Spin conditions in density-matrix bounds: CH₃BH with B–C at 2.2 Å, (5e, 6o)

The model geometry is Cs, with these bond lengths in Å: B–C 1.55; B–H1 1.20; C–H2, C–H3 1.10; C–H4 1.10. Angles: H4–C–B 116°, H2–C–B 109°, H1–B–C 127°. Dihedrals: H2–C–B–H1 57°, H4–C–B–H1 180°. From there B–C is set to 2.2 Å, the pieces moving rigidly. H is the Coulomb Hamiltonian of 5 electrons in the 6 natural orbitals of a ²A′ CASSCF/def2-SVP solution, with 5 inner orbitals (4 a′, 1 a″) kept full. This finite model is defined by its integrals in double precision, and its lower bounds say nothing about the continuum.

Orbitals (Cs labels; main atomic weights):
1 (a′): σ(C–H4); H4 1s 44%, C 2p 43%
2 (a′): σ(B–C); C 2p 43%, B 2p 27%
3 (a′): on B; B 2p 69%, B 2s 23%
4 (a′): σ*(B–C); B 2p 42%, C 2p 34%
5 (a′): σ*(C–H4); H4 1s 53%, C 2p 31%
6 (a″): B 2p

The determinant Φ with occupations |221000⟩ and unpaired spins up lies at −64.6730 hartree. E is H's lowest doublet eigenvalue, in millihartree (mEh) from there, and −E will be called the correlation energy. How much does each way of imposing the spin tighten the lower bound, and can the bounds order the doublet and the quartet of this H?

Energy bounds are rounded outwards (lower ones down, upper ones up). The gaps and percentages that follow come from the printed numbers.

⟨H⟩ is linear in the one- and two-electron density matrices (the moments), so its minimum under conditions that every state obeys is a lower bound, here certified in interval arithmetic. The minimizing moments are called the optimum. With annihilators a, occupations n = a†a and their total N, ⟨B†B⟩ ≥ 0 for any linear combination B of monomials aa (D), a†a† (Q) or a†a (G). For aaa (T1) or a†aa (T2), the three-electron terms cancel in ⟨B†B + BB†⟩ ≥ 0. T2′ is ⟨B†B + CC†⟩ ≥ 0, where C is of type a†aa and B adds single annihilators to it.

Full CI (115 ²A′ functions) gives a state Ψ with the leading weights |221000⟩ 0.949, |201200⟩ 0.025, |021020⟩ 0.0078, |202100⟩ 0.0040, |210200⟩ 0.0039, |210002⟩ 0.0037 and occupations 1.980, 1.926, 0.996, 0.066, 0.020, 0.012. Ψ proves E ≤ −52.173 and is numerically exact, so a lower bound's gap to that is its own slack. The lowest quartet (⁴A″, led by |211001⟩ 0.875, |210101⟩ 0.080) is at most 179.238 and the lowest sextet (⁶A″, led by |111101⟩ 0.881, |111011⟩ 0.113) is at most 762.9.

With only ⟨X(N − 5)⟩ = 0, for X = 1 or a†a, every spin is admitted. ⟨X(S_z − 1/2)⟩ = 0 admits every S ≥ 1/2. ⟨S²⟩ = 3/4 can also be put on spin-averaged moments. One can also fix ⟨S²⟩ together with any S_z of the doublet. In the top component, S_z = 1/2, which is Ψ's and has 3 ↑ and 2 ↓ electrons, ⟨S₋S₊⟩ = 3/4 − 1/2×3/2 = 0, so ⟨XS₊⟩ = 0 as well.

Lower bounds on E, with gaps over the correlation energy:
imposed | moments | DQG | DQG+T1 | DQG+T1+T2′ | seconds | ⟨S²⟩ at DQG
no spin | 237 | −55.90 (7.1%) | −53.585 (2.7%) | −52.254 (0.16%) | 0.1/0.2/0.8 | 0.73
S², averaged | 237 | −55.87 (7.1%) | −53.454 (2.5%) | −52.252 (0.15%) | 0.08/0.2/0.8 | 0.75
S_z = 1/2 alone | 578 | −53.853 (3.2%) | −52.518 (0.66%) | −52.195 (0.042%) | 0.4/0.6/4.6 | 0.75
S², S_z = 1/2, S₊ | 578 | −53.817 (3.2%) | −52.509 (0.64%) | −52.194 (0.040%) | 0.4/0.7/4.1 | 0.75

The top component closes 56% of the averaged DQG gap.

Even in the top component, the DQG optimum violates T1, for example on orbitals 2 [σ(B–C)], 4 [σ*(B–C)] and 6 [B 2p]. For B = a₆↓a₄↑a₂↑ (braces are anticommutators), {B†, B} = n₂↑n₄↑n₆↓ + (1−n₂↑)(1−n₄↑)(1−n₆↓) = 1 − n₂↑ − n₄↑ − n₆↓ + n₂↑n₄↑ + n₂↑n₆↓ + n₄↑n₆↓ has the mean 0.0003 in Ψ, but −0.0007 in that optimum. Alone, this inequality gives E ≥ −53.784, closing 2.0% of the gap.

There too, the DQG optimum violates T2, for example on orbitals 1 [σ(C–H4)], 2 [σ(B–C)], 4 [σ*(B–C)] and 5 [σ*(C–H4)]. Take B₁ = a†₅↓a₄↑a₁↓ and B₂ = a†₅↓a₅↑a₂↓.
rounded mean of | Ψ | DQG
{B₁†, B₁} = n₁↓n₄↑(1−n₅↓) + (1−n₁↓)(1−n₄↑)n₅↓ = n₅↓ + n₁↓n₄↑ − n₁↓n₅↓ − n₄↑n₅↓ | 0.0420 | 0.0401
{B₂†, B₂} = n₂↓n₅↑(1−n₅↓) + (1−n₂↓)(1−n₅↑)n₅↓ | 0.0010 | −0.0003
{B₁†, B₂} = [(1−n₅↓) + n₅↓]a†₁↓a†₄↑a₅↑a₂↓ = a†₁↓a†₄↑a₅↑a₂↓ | 0.0035 | 0.0055
The last column's −0.0003 for B₂ is already impossible, and the cross term makes it worse. For B = B₁ − 5B₂, ⟨B†B + BB†⟩ = 0.0401 − 25×0.0003 − 10×0.0055 = −0.0224, against 0.0320 in Ψ. Alone, this 2×2 block gives E ≥ −53.814, closing 0.2% of the gap.

With averaged moments, the DQG optimum violates T1, for example on orbitals 2 [σ(B–C)], 3 [on B] and 4 [σ*(B–C)]. Take B₁ = a₄↑a₃↓a₂↑ and B₂ = a₄↓a₃↑a₂↑.
rounded mean of | averaged Ψ | DQG
{B₁†, B₁} = n₂↑n₃↓n₄↑ + (1−n₂↑)(1−n₃↓)(1−n₄↑) = 1 − n₂↑ − n₃↓ − n₄↑ + n₂↑n₃↓ + n₂↑n₄↑ + n₃↓n₄↑ | 0.0038 | 0.0028
{B₂†, B₂} = n₂↑n₃↑n₄↓ + (1−n₂↑)(1−n₃↑)(1−n₄↓) | 0.0042 | −0.0001
{B₁†, B₂} = [n₂↑ + (1−n₂↑)]a†₃↓a†₄↑a₄↓a₃↑ = a†₃↓a†₄↑a₄↓a₃↑ | −0.0002 | 0.0048
The last column's −0.0001 for B₂ is already impossible, and the cross term makes it worse. For B = B₁ − B₂, ⟨B†B + BB†⟩ = 0.0028 − 0.0001 − 2×0.0048 = −0.0069, against 0.0084 in the averaged Ψ.

The quartet is bounded with averaged moments and ⟨S²⟩ = 15/4. With the top component's bounds and the two trial energies, that encloses its height above the doublet.
conditions | quartet ≥ | at least | at most
DQG | 169.29 | 169.29 − (−52.173) = 221.463 | 179.238 − (−53.817) = 233.055
DQG+T1 | 177.905 | 177.905 − (−52.173) = 230.078 | 179.238 − (−52.509) = 231.747
DQG+T1+T2′ | 178.828 | 178.828 − (−52.173) = 231.001 | 179.238 − (−52.194) = 231.432
DQG proves that the doublet is the lower of the two in these orbitals, and the last rung pins the splitting to a width of 0.431, or 0.19% of the trial energies' difference.